Ground-state bootstrap of a chain of quartic oscillators

On the whole of ℝ³, with ħ = 1, H = ½(p_x² + p_y² + p_z²) + V and
  V = (x⁴ + y⁴ + z⁴) + 0.5(xy + yz) + 0.5x.
Bound the ground energy E₀ on both sides.

Bounds, including derived ones, are rounded outwards (lower ones down, upper ones up). Widths, growth factors and percentages come from the printed numbers, and keep two significant digits.

Expanded, V = x⁴ + y⁴ + z⁴ + 0.5xy + 0.5yz + 0.5x. The partial derivatives of V are
  V_x = 4x³ + 0.5y + 0.5
  V_y = 4y³ + 0.5x + 0.5z
  V_z = 4z³ + 0.5y
Stationarity, ⟨[H, O]⟩ = 0, gives
  O = xp_x: ⟨p_x²⟩ = 4⟨x⁴⟩ + 0.5⟨xy⟩ + 0.5⟨x⟩
  O = yp_y: ⟨p_y²⟩ = 4⟨y⁴⟩ + 0.5⟨xy⟩ + 0.5⟨yz⟩
  O = zp_z: ⟨p_z²⟩ = 4⟨z⁴⟩ + 0.5⟨yz⟩
  O = p_x: 4⟨x³⟩ + 0.5⟨y⟩ + 0.5 = 0
  O = p_y: 4⟨y³⟩ + 0.5⟨x⟩ + 0.5⟨z⟩ = 0
So E₀ = ⟨ε⟩, with ε = 3x⁴ + 3y⁴ + 3z⁴ + xy + yz + 0.75x.

Every state has ⟨O†O⟩ ≥ 0, and the ground state also has ⟨O†[H, O]⟩ ≥ 0, as O cannot lower its energy. For O = ∂_x + W, with a polynomial W, these are ⟨P⟩ ≥ 0 and ⟨N⟩ ≥ 0, where
  P = xV_x + W² − W_x, N = ½V_xx − 2WV_x + 0.5|∇W|², and likewise in the other variables.

From below:
  O = ∂_x + 0.3 + 1.2x + 0.2y − 0.3x²: P₁ = 4.09x⁴ − 0.72x³ − 0.12x²y + 1.26x² + 0.98xy + 0.04y² + 1.82x + 0.12y − 1.11
  O = ∂_y + 0.2x + 1.3y + 0.2z + 0.1x²: P₂ = 0.01x⁴ + 4y⁴ + 0.04x³ + 0.26x²y + 0.04x²z + 0.04x² + 1.02xy + 0.08xz + 1.69y² + 1.02yz + 0.04z² − 1.3
  O = ∂_z + 0.2y + 1.3z: P₃ = 4z⁴ + 0.04y² + 1.02yz + 1.69z² − 1.3
  ε − 0.5P₁ − 0.5P₂ − 0.5P₃ = 0.95x⁴ + y⁴ + z⁴ + 0.34x³ − 0.07x²y − 0.02x²z − 0.65x² − 0.04xz − 0.885y² − 0.02yz − 0.865z² − 0.16x − 0.06y + 1.855
This equals 1.23 + vᵀGv, where the positive pivots of G's Gaussian elimination show that it is a sum of squares:
  v = (z², yz, y², xz, x², y, x, 1), G = [1, 0, −0.02, 0, −0.03, 0, 0, −0.4325; 0, 0.04, 0, 0, 0, 0, −0.008, −0.01; −0.02, 0, 1, 0, 0, 0, 0, −0.47; 0, 0, 0, 0.06, 0, 0.008, −0.01, −0.02; −0.03, 0, 0, 0, 0.95, −0.035, 0.17, −0.36; 0, 0, 0, 0.008, −0.035, 0.055, 0, −0.03; 0, −0.008, 0, −0.01, 0.17, 0, 0.07, −0.08; −0.4325, −0.01, −0.47, −0.02, −0.36, −0.03, −0.08, 0.625], pivots ≈ 1.0, 0.040, 1.0, 0.060, 0.95, 0.053, 0.035, 0.016
Hence E₀ ≥ 1.23.

From above:
  O = ∂_x + 2.6x: N₄ = −20.8x⁴ + 6x² − 2.6xy − 2.6x + 3.38
  O = ∂_y + 2.7y: N₅ = −21.6y⁴ − 2.7xy + 6y² − 2.7yz + 3.645
  O = ∂_z + 2.7z: N₆ = −21.6z⁴ − 2.7yz + 6z² + 3.645
  −ε − 0.2N₄ − 0.2N₅ − 0.2N₆ + 0.1V_x = 1.16x⁴ + 1.32y⁴ + 1.32z⁴ + 0.4x³ − 1.2x² + 0.06xy − 1.2y² + 0.08yz − 1.2z² − 0.23x + 0.05y − 2.084
This equals −3.1 + vᵀGv:
  v = (z², yz, y², x², y, x, 1), G = [1.32, 0, −0.05, 0, 0, 0, −0.6; 0, 0.1, 0, 0, 0, 0, 0.04; −0.05, 0, 1.32, 0, 0, 0, −0.63; 0, 0, 0, 1.16, 0, 0.2, −0.64; 0, 0, 0, 0, 0.06, 0.03, 0.025; 0, 0, 0, 0.2, 0.03, 0.08, −0.115; −0.6, 0.04, −0.63, −0.64, 0.025, −0.115, 1.016], pivots ≈ 1.3, 0.10, 1.3, 1.2, 0.060, 0.031, 0.031
Hence E₀ ≤ 3.1.

Give weight 1 to x, y and z and weight 2 to each momentum. Both conditions, for all O up to a total weight, and stationarity, for products of two such O, form a semidefinite program in the moments. Its least and greatest ⟨H⟩ bound E₀, and its duals are checked exactly. The width between the bounds is relative to the zero-point energy, E₀ − min V ≈ 2.28.

constraints | free moments | lower | upper | width | seconds
⟨V⟩ with position moments only | 34 | −0.3340 | none | — | 0.02
weight 2, without ⟨O†[H, O]⟩ ≥ 0 | 28 | 1.35 | none | — | 0.04
weight 2 (13 operators) | 46 | 1.35 | 2.92 | 0.69 | 0.07
weight 3 (32 operators) | 134 | 1.9426 | 2.021 | 0.034 | 1
weight 4 (71 operators) | 263 | 1.949731 | 1.9511 | 6.0×10⁻⁴ | 27

Trial states give E₀ ≤ 1.962 (Hartree product) and E₀ ≤ 1.949764 (24 oscillator states a variable). The bootstrap's upper bound passes the first at weight 4.

With constraints left out at weight 3, each bound's distance from the opposite end of the best interval, [1.949731, 1.949764], grows by the factor in brackets:

restriction | lower | upper
momenta appear in no product | 1.933 (×2.3) | 2.87 (×13)
no O above weight 2 mixes variables | 1.9419 (×1.1) | 2.026 (×1.1)
no O above weight 2 mixes three variables | 1.9426 (×1.0) | 2.021 (×1.0)
⟨O†O⟩ only without momenta | 0.44 (×210) | 2.89 (×13)
⟨O†[H, O]⟩ ≥ 0 only to weight 2, stationarity kept | 1.35 (×84) | 2.92 (×14)

The same constraints bound other means. The further columns are uncertified.

mean of | certified at weight 3 | a loose optimum at weight 2, without ⟨O†[H, O]⟩ ≥ 0 | Hartree product state
x | [−0.188, −0.158] | −0.11 | −0.17
y | [0.011, 0.050] | 0.011 | 0.029
z | [−0.022, 0.012] | −0.0011 | −0.0048
x² | [0.299, 0.318] | 0.41 | 0.31
y² | [0.278, 0.299] | 0.42 | 0.29
z² | [0.276, 0.295] | 0.41 | 0.29
xy | [−0.040, −0.018] | −0.065 | −0.0048
yz | [−0.035, −0.014] | −0.067 | −0.00014
xz | [−0.007, 0.015] | 0.015 | 0.00080

The covariance of x and y is in [−0.039, −0.008], so they are anticorrelated. The variance of x is at least 0.263, so the dipole sum rule makes its polarizability at least 4 × 0.263² ≥ 0.276. A Gaussian with variances 0.27, 0.27 and 0.28, centred at (−0.15, 0.02, 0), gives E₀ ≤ 2.0061, above the best upper bound by 2.5% of the zero-point energy.